Bound states of a waveguide dead end with one lead

· · ← A · · ·
· · · B · · ·
· · · C D E F
G H I J K · ·
· · L · · · ·
· · M N · · ·

A to N are unit squares. The arrow continues its row or column to infinity. With hard walls, bound the eigenvalues λₙ of −∇² below the continuum.

Bounds are rounded outwards (lower ones down, upper ones up). Gaps and binding energies come from the printed numbers.

The lead is 1 wide, so the continuum's edge is π² = 9.869604. Hersch's method gives each shared border its own number p, and adds p∫ψ² over that border to the energy on one side and −p∫ψ² on the other, which changes nothing in total. Each piece then separates into intervals with these Robin coefficients at their ends (∞ at walls), and λ₁ is at least the lowest piece's level. The table gives each interval's two coefficients and its ground state, with rounded constants and coordinates measured within the piece, and adds up the exact levels, each rounded down.

piece | x ends: ground state | y ends: ground state | level ≥
A | (2.43, ∞): sin(2.37(1−x)) | (−1.5, ∞): sinh(1.29(1−y)) | 5.61 − 1.66 = 3.95
B | (∞, ∞): sin(πx) | (−2.42, 1.5): cosh(2.43(1−y) + 0.72) | 9.86 − 5.90 = 3.96
C | (∞, 0.37): sin(1.78x) | (−0.3, 2.42): sin(0.893(1−y) + 0.35) | 3.15 + 0.79 = 3.94
D | (−0.37, 2.43): sin(0.822(1−x) + 0.33) | (0.44, ∞): sin(1.81(1−y)) | 0.67 + 3.27 = 3.94
E | (−2.43, 2.47): sinh(2.43(1−x) + 2.4) | (∞, ∞): sin(πy) | −5.91 + 9.86 = 3.95
F | (−2.47, ∞): sinh(2.43(1−x)) | (∞, ∞): sin(πy) | −5.92 + 9.86 = 3.94
G | (∞, −2.47): sinh(2.43x) | (∞, ∞): sin(πy) | −5.92 + 9.86 = 3.94
H | (2.47, −2.43): sinh(2.43x + 2.4) | (∞, ∞): sin(πy) | −5.91 + 9.86 = 3.95
I | (2.43, −1.34): sinh(1.28x + 0.58) | (2.42, ∞): sin(2.37(1−y)) | −1.63 + 5.60 = 3.97
J | (1.34, 0.01): cos(0.960x − 0.95) | (∞, 0.3): sin(1.74y) | 0.92 + 3.03 = 3.95
K | (−0.01, ∞): sin(1.56(1−x)) | (∞, −0.44): sin(1.23y) | 2.44 + 1.50 = 3.94
L | (∞, ∞): sin(πx) | (1.5, −2.42): cosh(2.43y + 0.72) | 9.86 − 5.90 = 3.96
M | (∞, 2.47): sin(2.38x) | (∞, −1.5): sinh(1.29y) | 5.64 − 1.66 = 3.98
N | (−2.47, ∞): sinh(2.43(1−x)) | (∞, ∞): sin(πy) | −5.92 + 9.86 = 3.94

The lead at A, with p = −2.43, has π² − 2.43² ≥ 3.96. So λ₁ ≥ 3.94.

Cutting off a lead 1.5 widths down with a Robin wall of coefficient κ leaves a tail that costs at least its threshold minus κ². So λₙ is at least the smaller of that and the cut region's n-th level, which finite elements bound by Lehmann–Goerisch. The same functions, with tails that decay at the rate κ, give upper bounds. Binding is the edge minus the upper bound.

n | κ | lower | upper | binding/edge | gap/binding
1 | 2.362 | 4.28851 | 4.28854 | 56.5% | 0.00054%
2 | 1.447 | 7.77399 | 7.77424 | 21.2% | 0.012%
3 | 0.8691 | 9.11377 | 9.11390 | 7.66% | 0.017%
4 | 0.5992 | 9.51019 | 9.51033 | 3.64% | 0.039%

Neumann cuts at the arrows' tails leave level 5 at or above 9.916, so exactly four levels lie below the edge. The maps give the trial probabilities in percent (uncertified), with the sign of ψ, or ± where both signs matter.

n = 1, with under 1% in the lead:
 ·  ·  · <1  ·  ·  ·
 ·  ·  ·  1  ·  ·  ·
 ·  ·  · 27 25  1 <1
<1 <1  1 25 20  ·  ·
 ·  · <1  ·  ·  ·  ·
 ·  · <1 <1  ·  ·  ·

n = 2, with under 1% in the lead:
  ·   ·   ·  <1   ·   ·   ·
  ·   ·   ·  <1   ·   ·   ·
  ·   ·   ·  ±1  −7  −1  <1
 <1  +8 +52 +12  −2   ·   ·
  ·   · +15   ·   ·   ·   ·
  ·   ·  +2  <1   ·   ·   ·

n = 3, with 23% in the lead:
  ·   ·   · +41   ·   ·   ·
  ·   ·   · +24   ·   ·   ·
  ·   ·   ·  +7  ±2  −1  <1
 <1  <1  <1  <1  −2   ·   ·
  ·   ·  <1   ·   ·   ·   ·
  ·   ·  <1  <1   ·   ·   ·

n = 4, with under 1% in the lead:
  ·   ·   ·  <1   ·   ·   ·
  ·   ·   ·  <1   ·   ·   ·
  ·   ·   ·  −2 +14  +7  +1
 <1  <1  ±1 −11  ±2   ·   ·
  ·   · +15   ·   ·   ·   ·
  ·   · +36 +11   ·   ·   ·